Proving Temple's hypothesis for ¹A′, ³A′ and ³A″ in LiHeH⁴⁺ (isosceles triangle with apex angle 30°, R = 1.25 bohr)

Two electrons move in the continuum around fixed nuclei: He and H are each a distance R from Li, at an angle of 30°, where R = 1.25. In atomic units Ĥ = h₁ + h₂ + 1/r₁₂, with h = −∇²/2 − 2/r_He − 3/r_Li − 1/r_H. Energies omit the nuclear repulsion, 2/0.647 + 3/1.25 + 6/1.25 ≈ 10.291. The point group is Cs, with He at (0.66, 0, 0), Li at (−0.57, −0.20, 0) and H at (0.40, 0.59, 0). In each of the sectors ¹A′ (totally symmetric), ³A′ and ³A″ (transforming like z), the levels are E₀ ≤ E₁ ≤ …, with each multiplet counted once. How much repulsion must a bound on E₁ keep for Temple's inequality to bound E₀?

Bounds are rounded outwards (lower ones and ρ down, upper ones up). Gaps and widths come from the printed numbers, and the gaps are rounded up.

For a normalized ψ of K symmetrized correlated Gaussians, λ = ⟨Ĥ⟩ is an upper bound and r = (Ĥ − λ)ψ is the residual. If λ < ρ ≤ E₁, then (Ĥ − E₀)(Ĥ − ρ) ≥ 0, which gives Temple's E₀ ≥ λ − ‖r‖²/(ρ − λ). Even with half its kinetic energy, h is certified to stay above −12.2. So with T the electrons' kinetic energy and any s > 0, Ĥ + c ≥ (T + s)/2 for c = 24.4 + s/2. Dividing the product by Ĥ + c discounts the residual's short wavelengths, and gives the weighted bound E₀ ≥ λ − μ(ρ + c)/(ρ − λ) for a certified μ ≥ 2⟨r|(T + s)⁻¹|r⟩. Both norms are rounded up far enough to cover the rounding of λ.

The states of h below −0.91 are counted by the eigenvalues above 1 of its Birman–Schwinger kernel. Expanding that in 1950 Sturmians, with a bound on the rest, shows that eigenvalue number 30 is at most 0.958, so there are only 29: 19×a′ + 10×a″. Gaussian orbitals |i⟩ approximate those, and 5×a′ + 2×a″ more, marked °, allow for correlation. Bounds on their residuals prove h ≥ Σ eᵢ|i⟩⟨i| − 0.91(1 − P), where P projects on all 36. These are the main ones used below, with their radius about the centre of charge, their mean inverse distance from each kind of centre (which shows where they sit) and their e:

orbital | √⟨r²⟩ | ⟨1/r_He⟩ | ⟨1/r_Li⟩ | ⟨1/r_H⟩ | e
1a′ | 0.759 | 1.06 | 2.65 | 0.99 | −7.102
2a′ | 0.916 | 2.05 | 1.32 | 1.51 | −5.439
3a′ | 1.24 | 0.98 | 0.88 | 1.12 | −3.393
1a″ | 1.31 | 0.84 | 0.90 | 0.82 | −3.184
4a′ | 1.8 | 0.63 | 0.80 | 0.61 | −2.609
5a′ | 1.6 | 0.90 | 0.89 | 0.79 | −2.363
7a′ | 2.1 | 0.67 | 0.64 | 0.62 | −2.076
2a″ | 1.9 | 0.67 | 0.67 | 0.64 | −2.029
3a″ | 2.1 | 0.54 | 0.54 | 0.55 | −1.787
9a′ | 2.7 | 0.49 | 0.47 | 0.52 | −1.647
4a″ | 2.8 | 0.46 | 0.47 | 0.45 | −1.591
6a″ | 3.7 | 0.37 | 0.37 | 0.36 | −1.129
19a′ | 4.7 | 0.30 | 0.29 | 0.31 | −0.972
21a′° | 1.9 | 1.49 | 1.90 | 0.90 | −0.429
23a′° | 2.1 | 1.16 | 1.73 | 0.89 | −0.190
24a′° | 2.3 | 1.23 | 0.96 | 1.21 | −0.070

Without repulsion a configuration has its bare energy, the sum of its e. A state with an electron outside P is only known to lie above −7.102 − 0.91 = −8.012, a ceiling on every bound from these orbitals. Bazley's projection restores part of the repulsion: by Cauchy–Schwarz, 1/r₁₂ is at least the operator that is (Q r₁₂ Q)⁻¹ on a set Q of configurations and 0 elsewhere, so that replacement lowers every level. A bound is set either by an eigenvalue of the matrix inside Q or by something left outside. Q starts from the lowest two configurations. Each later step adds the lowest one outside if that holds the bound down, and otherwise the one that gains most at that step. The first few give a certificate: with their bare energies D on a diagonal and a rounded matrix M ≥ Q r₁₂ Q, completing squares in D + M⁻¹ − x leaves as many negative ones as there are eigenvalues below x. That is done with the exact M⁻¹ and shown rounded, without terms under 0.0005, and rounding M and x can leave it a little below the table's row for the same configurations. The conclusions use each table's last row, and not these short certificates. Each table also shows how far below λ the two bounds on E₀ fall with that ρ, rounded up.

¹A′ has 24·25/2 (a′⊗a′) + 12·13/2 (a″⊗a″) = 378 configurations. With K = 256 (52 s), λ = −12.744724, ‖r‖² = 0.401, s = 5, c = 26.9 and μ = 1.36×10⁻⁵.

added to Q | its bare energy | ρ set by | ρ | ρ − λ | Temple gap | weighted gap
nothing |  | 1a′ 2a′ | −12.541 | 0.203724 | 1.97 | 0.000959
(1a′)² | −7.102 − 7.102 = −14.204 | 1a′ 2a′ | −12.541 | 0.203724 | 1.97 | 0.000959
1a′ 2a′ | −7.102 − 5.439 = −12.541 | Q's matrix | −11.453 | 1.291724 | 0.311 | 0.000163
1a′ 5a′ | −7.102 − 2.363 = −9.465 | Q's matrix | −11.430 | 1.314724 | 0.306 | 0.000161
1a′ 23a′° | −7.102 − 0.190 = −7.292 | Q's matrix | −11.418 | 1.326724 | 0.303 | 0.000159
1a′ 7a′ | −7.102 − 2.076 = −9.178 | Q's matrix | −11.405 | 1.339724 | 0.300 | 0.000158
1a′ 21a′° | −7.102 − 0.429 = −7.531 | Q's matrix | −11.394 | 1.350724 | 0.297 | 0.000157
all 378 |  | Q's matrix | −11.276 | 1.468724 | 0.274 | 0.000145

Dropping the repulsion already gives ρ > λ. For the first three, with x = −11.432:

rows of M | rows of M⁻¹, to four decimals | diagonal of D + M⁻¹ − x
0.838  −0.211  −0.010 | 1.2620  0.2707  0.0410 | −1.5100
−0.211  1.014  −0.201 | 0.2707  1.0689  0.1330 | −0.0401
−0.010  −0.201  1.636 | 0.0410  0.1330  0.6278 | 2.5948

The quadratic form is about 2.595(v₃ + 0.016v₁ + 0.051v₂)² − 1.511(v₁ − 0.178v₂)² + 0.0008v₂². Outside Q nothing is below (2a′)² at −10.878, so E₁ ≥ −11.432, against the table's −11.430.

³A′ has 24·23/2 (a′⊗a′) + 12·11/2 (a″⊗a″) = 342 configurations. With K = 256 (56 s), λ = −11.7246772, ‖r‖² = 0.404, s = 5, c = 26.9 and μ = 1.05×10⁻⁵.

added to Q | its bare energy | ρ set by | ρ | ρ − λ | Temple gap | weighted gap
nothing |  | 1a′ 3a′ | −10.495 | 1.2296772 | 0.329 | 0.0001401
1a′ 2a′ | −7.102 − 5.439 = −12.541 | 1a′ 3a′ | −10.495 | 1.2296772 | 0.329 | 0.0001401
1a′ 3a′ | −7.102 − 3.393 = −10.495 | Q's matrix | −9.805 | 1.9196772 | 0.211 | 0.0000936
1a′ 9a′ | −7.102 − 1.647 = −8.749 | Q's matrix | −9.792 | 1.9326772 | 0.210 | 0.0000930
3a′ 4a′ | −3.393 − 2.609 = −6.002 | Q's matrix | −9.784 | 1.9406772 | 0.209 | 0.0000927
1a′ 24a′° | −7.102 − 0.070 = −7.172 | Q's matrix | −9.779 | 1.9456772 | 0.208 | 0.0000924
1a′ 19a′ | −7.102 − 0.972 = −8.074 | Q's matrix | −9.772 | 1.9526772 | 0.207 | 0.0000922
all 342 |  | Q's matrix | −9.741 | 1.9836772 | 0.204 | 0.0000909

Dropping the repulsion already gives ρ > λ. For the first three, with x = −9.793:

rows of M | rows of M⁻¹, to four decimals | diagonal of D + M⁻¹ − x
1.370  0.000  0.002 | 0.7299  −0.0001  −0.0006 | −2.0181
0.000  1.449  −0.311 | −0.0001  0.7076  0.0816 | 0.0056
0.002  −0.311  2.698 | −0.0006  0.0816  0.3800 | 1.4240

The quadratic form is about −2.018v₁² + 1.424(v₃ + 0.057v₂)² + 0.0010v₂². Outside Q nothing is below 1a′ 4a′ at −9.711, so E₁ ≥ −9.793, against the table's −9.792.

³A″ has 24·12 (a′⊗a″) = 288 configurations. With K = 256 (89 s), λ = −9.516050, ‖r‖² = 0.363, s = 5, c = 26.9 and μ = 3.59×10⁻⁵.

added to Q | its bare energy | ρ set by | ρ | ρ − λ | Temple gap | weighted gap
nothing |  | 1a′ 2a″ | −9.131 | 0.385050 | 0.943 | 0.001657
1a′ 1a″ | −7.102 − 3.184 = −10.286 | 1a′ 2a″ | −9.131 | 0.385050 | 0.943 | 0.001657
1a′ 2a″ | −7.102 − 2.029 = −9.131 | 1a′ 3a″ | −8.889 | 0.627050 | 0.579 | 0.001032
1a′ 3a″ | −7.102 − 1.787 = −8.889 | 1a′ 4a″ | −8.693 | 0.823050 | 0.442 | 0.000795
1a′ 4a″ | −7.102 − 1.591 = −8.693 | 2a′ 1a″ | −8.623 | 0.893050 | 0.407 | 0.000735
2a′ 1a″ | −5.439 − 3.184 = −8.623 | Q's matrix | −8.597 | 0.919050 | 0.395 | 0.000715
1a′ 6a″ | −7.102 − 1.129 = −8.231 | Q's matrix | −8.586 | 0.930050 | 0.391 | 0.000707
all 288 |  | Q's matrix | −8.559 | 0.957050 | 0.380 | 0.000688

Dropping the repulsion already gives ρ > λ. For the first three, with x = −8.598:

rows of M | rows of M⁻¹, to four decimals | diagonal of D + M⁻¹ − x
1.462  −0.141  −0.007 | 0.6890  0.0513  0.0022 | −0.9990
−0.141  1.894  0.001 | 0.0513  0.5318  −0.0001 | −0.0012
−0.007  0.001  2.132 | 0.0022  −0.0001  0.4691 | 0.1781

The quadratic form is about −0.999(v₁ − 0.051v₂ − 0.002v₃)² + 0.178v₃² + 0.0014v₂². Outside Q nothing is below 1a′ 4a″ at −8.693, so E₁ ≥ −8.693.

Below, E₀ is enclosed by λ and the smallest gap. Separate Ritz calculations bound E₁ from above. The width of E₀'s enclosure is given relative to the ionization energy (the ion's ground energy, from a separate trial function, less this level's upper bound: −7.096 + 12.744 = 5.648 for ¹A′, −7.096 + 11.724 = 4.628 for ³A′, −7.096 + 9.516 = 2.420 for ³A″).

sector | leading configurations of E₀ → E₁ (uncertified) | E₀ | width | E₁ | E₁ − E₀
¹A′ | (1a′)² (92%) → 1a′ 2a′ (91%) | [−12.744869, −12.744724] | 0.0026% | [−11.276, −11.140] | [1.468, 1.605]
³A′ | 1a′ 2a′ (over 99%) → 1a′ 3a′ (98%) | [−11.7247681, −11.7246772] | 0.0020% | [−9.741, −9.714] | [1.983, 2.011]
³A″ | 1a′ 1a″ (98%) → 1a′ 2a″ (94%) | [−9.516738, −9.516050] | 0.028% | [−8.559, −8.530] | [0.957, 0.987]

The second Ritz value of ψ's Gaussians, −9.632 in ³A′ and −8.506 in ³A″, is above E₁ and would be a false ρ. The lowest triplet is ³A′, as the same methods give ³A″ ≥ −9.516738.